Grand potential of free fermions on the martini lattice at T = 1/4

The infinite martini lattice has sites A, B, C and D in each cell (r₁,r₂). The bonds are A–B, A–C, A–D(0,−1), B–C, B–D(−1,0), C–D and their translates, where a bare letter means cell 0. Spinless fermions hop with the one-particle matrix h, whose elements are −1 on every bond, with site energies −1 on A, B, C and 1 on D measured from the chemical potential. With Boltzmann's constant 1, bound W = −1/4 − T ln 2 − Ω, where Ω is the grand potential per site.

Bounds are rounded outwards (lower ones down, upper ones up), and the gaps between them come from the printed numbers.

Over h's eigenvalues ε, Ω = ⟨ε⟩/2 − T⟨ln 2cosh(ε/2T)⟩. So W is the mean of g(x) = (1/4) ln cosh(2√x) over the spectrum of x = h². As a sum of T ln(1 + x/ν²) over Matsubara frequencies ν, g has derivatives of alternating sign. The largest absolute row sum of h is 4, so x ≤ 16.

Summing the squares in a row of hᵏ gives the diagonal of h²ᵏ.
At A, B and C, h²: 4×1² = 4; h⁴: 4² + 2×3² + 4×1² = 38; h⁶: 2×11² + 10² + 6² + 2×2² + 10×1² = 396; h⁸: 38² + 2×34² + 2×11² + 2×9² + 6² + 8×3² + 12×1² = 4280.
At D, h²: 4×1² = 4; h⁴: 4² + 6×1² = 22; h⁶: 3×6² + 4² + 6×2² + 6×1² = 154; h⁸: 22² + 6×11² + 3×6² + 18×1² = 1336.

For k = 0, 1, …, the moments mₖ = ⟨xᵏ⟩ begin 1, 4, 34, 671/2, 3544, 38854, 872135/2, 4977928. The means of (16 − x)xᵏ begin 12, 30, 417/2, 1824, 17850, 371193/2.

A Gauss, Radau or Lobatto rule replaces the spectrum by a few weighted nodes with the same moments up to order K, fixing none, one or both ends of x's range as nodes. The others are the roots of a polynomial that is orthogonal under the weight which vanishes at those ends. The rule integrates a Hermite interpolant of g, whose remainder has one sign, so rules with a node at 0 give lower bounds and the others upper bounds.
K = 1: Lobatto gives (3/4) g(0) + (1/4) g(16), so W ≥ 0.456.
   Gauss gives g(4), so W ≤ 0.827.
K = 2: Radau gives (9/17) g(0) + (8/17) g(17/2), so W ≥ 0.604.
   Radau gives (8/9) g(5/2) + (1/9) g(16) ≈ 0.5491 + 0.2030, so W ≤ 0.753.
K = 3: Lobatto gives (267/556) g(0) + 0.4770 g(139/20) + (31/724) g(16) ≈ 0 + 0.546 + 0.078, so W ≥ 0.624.
   Gauss, from the roots of 12x² − 133x + 124, gives 0.6708 g(1.028) + 0.3292 g(10.06) ≈ 0.227 + 0.465, so W ≤ 0.692.
K = 4: Radau, from the roots of 248x² − 3692x + 10581, gives 0.4012 g(0) + 0.36346 g(3.8741) + 0.23535 g(11.013) ≈ 0 + 0.2947 + 0.3497, so W ≥ 0.644.
   Radau, from the roots of 712x² − 6948x + 4999, gives 0.6232 g(0.7822) + 0.3582 g(8.976) + 0.01859 g(16) ≈ 0.1721 + 0.4745 + 0.0340, so W ≤ 0.681.
K = 5: Lobatto, from the roots of 4999x² − 68976x + 175444, gives 0.38415 g(0) + 0.34783 g(3.363) + 0.26202 g(10.435) + 0.0060010 g(16) ≈ 0 + 0.2587 + 0.3778 + 0.0110, so W ≥ 0.647.
   Gauss, from the roots of 2830x³ − 48664x² + 193156x − 67513, gives 0.51469 g(0.3863) + 0.28926 g(5.425) + 0.19605 g(11.38) ≈ 0.081 + 0.287 + 0.297, so W ≤ 0.665.
K = 6: Radau, from the roots of 67513x³ − 1463224x² + 9108136x − 14507761, gives 0.35665 g(0) + 0.29095 g(2.445) + 0.19952 g(7.485) + 0.15288 g(11.74) ≈ 0 + 0.177 + 0.238 + 0.235, so W ≥ 0.650.
   Radau, from the roots of 34233x³ − 547336x² + 1933224x − 526513, gives 0.4846 g(0.2968) + 0.2899 g(4.725) + 0.22279 g(10.967) + 0.002692 g(16) ≈ 0.0610 + 0.2649 + 0.3303 + 0.0049, so W ≤ 0.662.

Gaps are relative to the last row's midpoint, W ≈ 0.655, and some odd K are skipped.
K | W ≥ | W ≤ | gap/W
6 | 0.650 | 0.662 | 1.8%
7 | 0.6523 | 0.6582 | 0.90%
8 | 0.6540 | 0.6575 | 0.53%
10 | 0.65441 | 0.65529 | 0.13%
12 | 0.65458 | 0.65488 | 0.046%
14 | 0.654636 | 0.654729 | 0.014%
16 | 0.654665 | 0.654702 | 0.0056%
18 | 0.654669 | 0.654681 | 0.0018%
20 | 0.6546724 | 0.6546767 | 0.00066%
These rules and 20 exact moments took 0.2 s. The high-temperature series begins 2 − 34/3 + 5368/45 − 481984/315 ≈ −1420, with growing terms. At K = 8, knowing only x ≤ 32 gives W ≤ 0.6579, and having no ceiling W ≤ 0.6582, which multiply the gap by 1.1 and 1.2.

Now reverse the hopping's sign on the B–C bonds.
At A, B and C, h²: 4×1² = 4; h⁴: 4² + 6×1² = 22; h⁶: 2×6² + 2×5² + 10×1² = 132.
At D, h²: 4×1² = 4; h⁴: 4² + 6×1² = 22; h⁶: 3×6² + 4² + 6×1² = 130.
The moments become 1, 4, 22, 263/2, 832, 5494, …, first differing at m₂. With the same K for both models, it takes K = 3 to prove that this lowers Ω, by W ≥ 0.734 against the old bound, W ≤ 0.692.